Casimir bounds for Fe₈ as a sulfide-bridged trigonal prism with both ends capped

Sites 1, 8 are Fe²⁺ (s = 2); sites 2…7 are Fe³⁺ (s = 5/2). H = Σ J Sᵢ·Sⱼ over 15 bonds (model values, cm⁻¹):
J = 300 on 2–5, 3–6, 4–7
J = 250 on 2–3, 2–4, 3–4, 5–6, 5–7, 6–7
J = 150 on 1–2, 1–3, 1–4, 5–8, 6–8, 7–8
Bound E₀, the lowest of its 1,166,400 energies, by splitting H into solvable pieces.

Bounds are rounded outwards (lower ones down, upper ones up). Gaps, the slack and its shares come from the printed numbers.

If H is a sum of pieces, E₀ is at least the sum of their lowest eigenvalues. S(A) sums the spins on the sites A, so S(A)² = Σ s(s+1) + 2Σ Sᵢ·Sⱼ. Two such spins of sizes a and b, coupled to c (written a ⊗ b → c), have S(A)·S(B) = [c(c+1) − a(a+1) − b(b+1)]/2. Images are under the 12 symmetries generated by (3 4)(6 7), (2 3)(5 6) and (1 8)(2 5)(3 6)(4 7).

Minimizing each bond, E₀ ≥ −6×150×2×(5/2 + 1) − 6×250×(5/2)×(5/2 + 1) − 3×300×(5/2)×(5/2 + 1) = −27300. That would need S₂·S(1,3,4,5) = −7 − 3×8.75 = −33.25, below its minimum −26.25.

A star is a site with some of its neighbours. A linear program shares the couplings among stars:
  125 S₂·S(1,3,4,5) ≥ −125×(5/2)×(19/2 + 1) = −3281.25 [6 images]
  25 S₂·S(1,5) ≥ −25×(5/2)×(9/2 + 1) = −343.75; likewise S₃·S(1,6), S₄·S(1,7), S₅·S(2,8), S₆·S(3,8) and S₇·S(4,8)
Pairs in several pieces get their full J: 125 + 25 = 150 on 1–2; 2×125 = 250 on 2–3; 2×125 + 2×25 = 300 on 2–5 (and pairs equivalent by symmetry). So E₀ ≥ −6×3281.25 − 6×343.75 = −21750. No weights do better: ⟨Sᵢ·Sⱼ⟩ = −5 on 1–2, 1–3, 1–4, 5–8, 6–8, 7–8; −6.25 on 2–3, 2–4, 3–4, 5–6, 5–7, 6–7; −8.75 on 2–5, 3–6, 4–7 obeys all such inequalities at this energy. But it makes S(1,2,3,4)² = 32.25 + 2×(−3×5 − 3×6.25) = −35.25, below its minimum 0.75.

Adding triangles and tetrahedra:
  75 S(1,2,3,4)² ≥ 75×(1/2)×(3/2) = 56.25; likewise S(5,6,7,8)²
  50 S(2,3,4)² ≥ 50×(1/2)×(3/2) = 37.5; likewise S(5,6,7)²
  300 S₂·S₅ ≥ −300×(5/2)×(5/2 + 1) = −2625; likewise S₃·S₆ and S₄·S₇
Pairs in several pieces get their full J: 150 + 100 = 250 on 2–3 (and pairs equivalent by symmetry). Subtract the squares' s(s+1) terms, 150×6 + 750×8.75 = 7462.5. So E₀ ≥ 2×56.25 + 2×37.5 − 3×2625 − 7462.5 = −15150. Bicliques such as S(1,2)·S(3,4) gain nothing.

S(A)², S(B)² and S(A)·S(B) commute, so mixed pieces are solvable too, bonded or not:
  66 S₂·S(1,3,4,5) + 13 S(1,3,4,5)² is least at 5/2 ⊗ 11/2 → 3: 66×(−16.25) + 13×35.75 = −607.75 [6 images]
  27 S₂·S(3,4,5) + 6 S(3,4,5)² is least at 5/2 ⊗ 11/2 → 3: 27×(−16.25) + 6×35.75 = −224.25 [6 images]
  −26 S₂·S(6,7,8) + 8 S(6,7,8)² is least at 5/2 ⊗ 4 → 13/2: −26×10 + 8×20 = −100 [6 images]
  −12 S₂·S(6,7) + 5 S(6,7)² is least at 5/2 ⊗ 3 → 11/2: −12×7.5 + 5×12 = −30 [6 images]
  114 S₂·S₅ ≥ −114×(5/2)×(5/2 + 1) = −997.5; likewise S₃·S₆ and S₄·S₇
Pairs in several pieces get their full J: 66 + 2×26 + 2×16 = 150 on 1–2; 26 − 26 = 0 on 1–5; 2×66 + 2×27 + 26 + 16 + 12 + 10 = 250 on 2–3; 114 + 2×66 + 2×27 = 300 on 2–5; 2×26 + 2×12 − 2×12 − 2×26 = 0 on 2–6 (and pairs equivalent by symmetry). Subtract the squares' s(s+1) terms, 498×8.75 + 126×6 = 5113.5. So E₀ ≥ −6×607.75 − 6×224.25 − 6×100 − 6×30 − 3×997.5 − 5113.5 = −13878.

Any state's mean energy bounds E₀ from above. A collinear state with 3, 4, 5, 8 down frustrates 1–2, 3–4, 5–8, 6–7 and gives −3×1875 − 4×1562.5 − 4×750 + 2×750 + 2×1562.5 = −10250. In a coupled state Sᵢ acts as gᵢS(A) (projection theorem), with g = 1 at first. Joining A to B adds the energy K times the product S(A)·S(B), where K = Σ J gᵢgⱼ over the bonds between them:
  Align S(1,7) to 9/2: g = 4/9 for s = 2 and 5/9 for s = 5/2.
  Align S(2,6) to 5: g = 1/2.
  Align S(3,5) to 5: g = 1/2.
  Align S(4,8) to 9/2: g = 4/9 for s = 2 and 5/9 for s = 5/2.
  S(2,6) with S(3,5), 5 ⊗ 5 → 0: product (0 − 30 − 30)/2 = −30, K = 2×250×(1/2)×(1/2) + 2×300×(1/2)×(1/2) = 275, energy −8250.
  S(1,7) with S(4,8), 9/2 ⊗ 9/2 → 0: product (0 − 24.75 − 24.75)/2 = −24.75, K = 2×150×(4/9)×(5/9) + 300×(5/9)×(5/9) = 500/3, energy −4125.
So E₀ ≤ −8250 − 4125 = −12375, with S = 0.

method | certified E₀ | relative gap to −12934
15 bonds | ≥ −27300 | 111%
+ 74 stars | ≥ −21750 | 68%
+ 10 triangles and tetrahedra | ≥ −15150 | 17%
+ 9 bicliques | ≥ −15150 | 17%
27 pieces as above | ≥ −13878 | 7.3%
best mixed pieces found (<0.1 s) | ≥ −13868 | 7.2%
SDP, ⟨O†O⟩ ≥ 0 for O linear in the spins (6 moments, <0.1 s) | ≥ −14978 | 16%
SDP, O quadratic (59 moments, <0.1 s) | ≥ −13234 | 2.3%
collinear | ≤ −10250 | 21%
coupled | ≤ −12375 | 4.3%
matrix-product state (80 multiplets kept, S = 1, 2 s) | ≤ −12934 | 0

Uncertified ⟨Sᵢ·Sⱼ⟩, averaged over images, in the matrix-product state (coupled state in brackets): −1.17 (−2.04) on 1–2, −3.30 (−2.50) on 2–3, −7.70 (−7.55) on 2–5. The last split's slack, −12934 + 13878 = 944, divides among its pieces by how far their means in that state (from unrounded correlations) exceed their minima:
piece | mean | minimum | share with images
114 S₂·S₅ | −878 | −997.5 | 38%
66 S₂·S(1,3,4,5) + 13 S(1,3,4,5)² | −574 | −607.75 | 21%
27 S₂·S(3,4,5) + 6 S(3,4,5)² | −200 | −224.25 | 15%
−26 S₂·S(6,7,8) + 8 S(6,7,8)² | −77 | −100 | 15%
−12 S₂·S(6,7) + 5 S(6,7)² | −13.6 | −30 | 10%
Rounding makes the shares total 99%.